Electrons at fillings 2/9, 3/8 and 4/5 of the n = 3 Landau level, with softened Coulomb repulsion

Spin-polarized electrons on the infinite plane are confined to the n = 3 Landau level, with ν particles per flux quantum. Lengths are in magnetic lengths ℓ, and energies in e²/ℓ. The Coulomb law is softened over a length 1.5. The pair potential is v(r) = 1/√(r² + 2.25), with transform v̂(k) = 2π exp(−1.5k)/k. The level's form factor is F = 1 − (3/2)x + (3/8)x² − (1/48)x³, with x = k². We bound ε, the least interaction energy per particle less the uniform mean field, in this projected model.

Bounds are rounded outwards: lower ones and their terms down, and upper ones (the trial states' energies) up. Gaps and percentages come from the printed numbers.

The guiding centres Rⱼ have a structure factor s = ⟨|Σⱼ exp(ik·Rⱼ)|²⟩/N ≥ 0, averaged over angles and without the mean density's peak. Write x = k² and [f] = ∫s f exp(−x/2) dx. A particle has on average aₘ = 2ν − 2(−1)ᵐ + [Lₘ] ≥ 0 partners of relative angular momentum m, with Laguerre's Lₘ(x). The statistics make aₘ = 0 for even m. Pairs of holes can't be negative in number either, so aₘ ≥ 8 − 4/ν for odd m. With U = (1 − (3/2)x + (3/8)x² − (1/48)x³)² v̂/(4π), ε = ε₀ + [U]/2, where ε₀ = −½∫U exp(−x/2) dx = −0.157678, rounded down. Since s ≥ 0, any W ≤ U has [W] ≤ [U]. A certificate is a W whose moment the constraints bound from below. Interval arithmetic proves each inequality for all x > 0.

Those are the pair constraints. For three-fermion operators O, ⟨O†O + OO†⟩ ≥ 0 gives matrix conditions on the same unknowns. T2 is for a pair with odd m and a hole with angular momentum j about it, up to some m + j. Its diagonal is aₘ/4 + [ψ] ≥ 1, where ψ = 2(i!/(i + l)!) xˡ Lᵢ⁽ˡ⁾(x)² exp(−x/2), i = min(m, j) and l = |m − j|. T1 is for three particles, up to some total angular momentum, and starts with 3a₁ + a₃ ≥ 16 − 16/(3ν).

ν = 2/9.
W = 0.00173L₀ + 0.00014L₂ + 0.00053L₃ + 0.00078L₄ + 0.00093L₅ + 0.00069L₆ + 0.00036L₇ = 0.00516 − 0.0163x + 0.03362x²/2 − 0.03935x³/6 + 0.02838x⁴/24 − 0.01263x⁵/120 + 0.00321x⁶/720 − 0.00036x⁷/5040 ≤ U

x | 0.5 | 0.8 | 2 | 4.2 | 7 | 10 | 15
U | 0.02849 | 0.00013 | 0.01884 | 0.00059 | 0.01068 | 0.00979 | 0.02142
W | 0.00046 | −0.00003 | 0.00316 | 0.00057 | 0.00118 | 0.00887 | −0.07266

So [W] = 0.00304 − 0.01032ν + 0.00053a₃ + 0.00093a₅ + 0.00036a₇, and ε ≥ −0.15768 + 0.00037 = −0.15731.

ν = 3/8.
W = 0.000259L₀ + 0.000219L₂ + 0.000021L₄ + 0.000131L₅ + 0.000176L₆ + 0.000092L₇ = 0.000898 − 0.002877x + 0.006227x²/2 − 0.008134x³/6 + 0.006536x⁴/24 − 0.003119x⁵/120 + 0.00082x⁶/720 − 0.000092x⁷/5040 ≤ U

x | 0.5 | 0.8 | 2 | 4.7 | 7 | 11 | 15
U | 0.02849 | 0.00013 | 0.01884 | 0.00004 | 0.01068 | 0.00480 | 0.02142
W | 0.00008 | −2×10⁻⁶ | 0.00035 | 0.00003 | 0.00431 | 0.00473 | −0.01385

So [W] = 0.000904 − 0.001796ν + 0.000131a₅ + 0.000092a₇, and ε ≥ −0.15768 + 0.00011 = −0.15757.

ν = 4/5.
W = 0.00208L₀ + 0.00008L₂ + 0.00062L₃ + 0.00095L₄ + 0.00114L₅ + 0.00083L₆ + 0.00043L₇ = 0.00613 − 0.01951x + 0.04052x²/2 − 0.04747x³/6 + 0.03415x⁴/24 − 0.01515x⁵/120 + 0.00384x⁶/720 − 0.00043x⁷/5040 ≤ U

x | 0.5 | 0.8 | 2 | 4.1 | 7 | 9.9 | 15
U | 0.02849 | 0.00013 | 0.01884 | 0.00094 | 0.01068 | 0.01025 | 0.02142
W | 0.00054 | −0.00002 | 0.00391 | 0.00092 | 0.00034 | 0.01023 | −0.09312

So [W] = 0.000262 + 0.00062(a₃ − 3) + 0.00114(a₅ − 3) + 0.00043(a₇ − 3), and ε ≥ −0.157678 + 0.000131 = −0.157547.

Upper bounds come from Hartree–Fock states. Uniform occupation gives νε₀, and each density wave adds its direct energy less its exchange.

State | ν = 2/9 | ν = 3/8 | ν = 4/5
uniform occupation | −0.0350 | −0.0591 | −0.12614
stripes | −0.1403 (period 7.3) | −0.1472 (period 7.2) | −0.15289 (period 7.3)
triangular Wigner crystal | −0.1438 | −0.1464 | −0.15433 (of holes)
triangular crystal of 2-particle bubbles | −0.1492 | −0.1466 | −0.15534 (of holes)
triangular crystal of 3-particle bubbles | −0.1411 | −0.1501 | −0.15211 (of holes)
triangular crystal of 4-particle bubbles | −0.1216 | −0.1494 | −0.14598 (of holes)
triangular crystal of 5-particle bubbles | – | −0.1441 | –

Optimized lower bounds follow, first from the pair constraints up to a given m, and last with one group of them left out.

Constraints | ν = 2/9 | ν = 3/8 | ν = 4/5 | Time
s ≥ 0 alone | −0.1577 | −0.1577 | −0.15768 | –
m ≤ 1 | −0.1577 | −0.1577 | −0.15768 | 0.1 s
m ≤ 3 | −0.1577 | −0.1577 | −0.15768 | 0.08 s
m ≤ 5 | −0.1577 | −0.1577 | −0.15768 | 0.07 s
m ≤ 7 | −0.1573 | −0.1576 | −0.15755 | 0.08 s
m ≤ 11 | −0.1563 | −0.1575 | −0.15722 | 0.2 s
m ≤ 15 | −0.1563 | −0.1575 | −0.15722 | 0.2 s
m ≤ 19 | −0.1563 | −0.1575 | −0.15721 | 0.3 s
pairs and T1 to 15 | −0.1563 | −0.1575 | −0.15721 | 0.5 s
pairs and T2 to 4 | −0.1563 | −0.1575 | −0.15721 | 0.3 s
pairs and T2 to 10 | −0.1561 | −0.1565 | −0.15720 | 0.8 s
pairs and T1 to 15 and T2 to 16 | −0.1558 | −0.1564 | −0.15712 | 2.1 s
m ≤ 19 without the statistics' zeros | −0.1563 | −0.1576 | −0.15722 | –
m ≤ 19 without aₘ ≥ 0 | −0.1577 | −0.1577 | −0.15721 | –
m ≤ 19 without hole pairs | – | – | −0.15767 | –

With gaps relative to the best trial state's gain over uniform occupation:
At ν = 2/9, −0.1558 ≤ ε ≤ −0.1492 (5.8%); T1 and T2 close 7.0% of the gap that pairs leave.
At ν = 3/8, −0.1564 ≤ ε ≤ −0.1501 (6.9%); T1 and T2 close 15% of the gap that pairs leave.
At ν = 4/5, −0.15712 ≤ ε ≤ −0.15534 (6.1%); T1 and T2 close 4.8% of the gap that pairs leave.

The first amplitudes at the relaxations' optima are uncertified, and 0 means under 0.0005.

m | 1 | 3 | 5 | 7
pseudopotential Vₘ | 0.268 | 0.237 | 0.212 | 0.190
ν = 2/9: aₘ with pair constraints | 1.03 | 0 | 0 | 0
with T1 and T2 | 0.99 | 0 | 0 | 0
in the best trial state | 1.00 | 0.01 | 0.12 | 0.41
ν = 3/8: aₘ with pair constraints | 1.87 | 0.87 | 0 | 0
with T1 and T2 | 1.72 | 0.73 | 0.49 | 0.84
in the best trial state | 1.52 | 0.75 | 0.79 | 1.30
ν = 4/5: aₘ with pair constraints | 3.19 | 3.00 | 3.00 | 3.00
with T1 and T2 | 3.19 | 3.00 | 3.00 | 3.00
in the best trial state | 3.25 | 3.00 | 3.01 | 3.05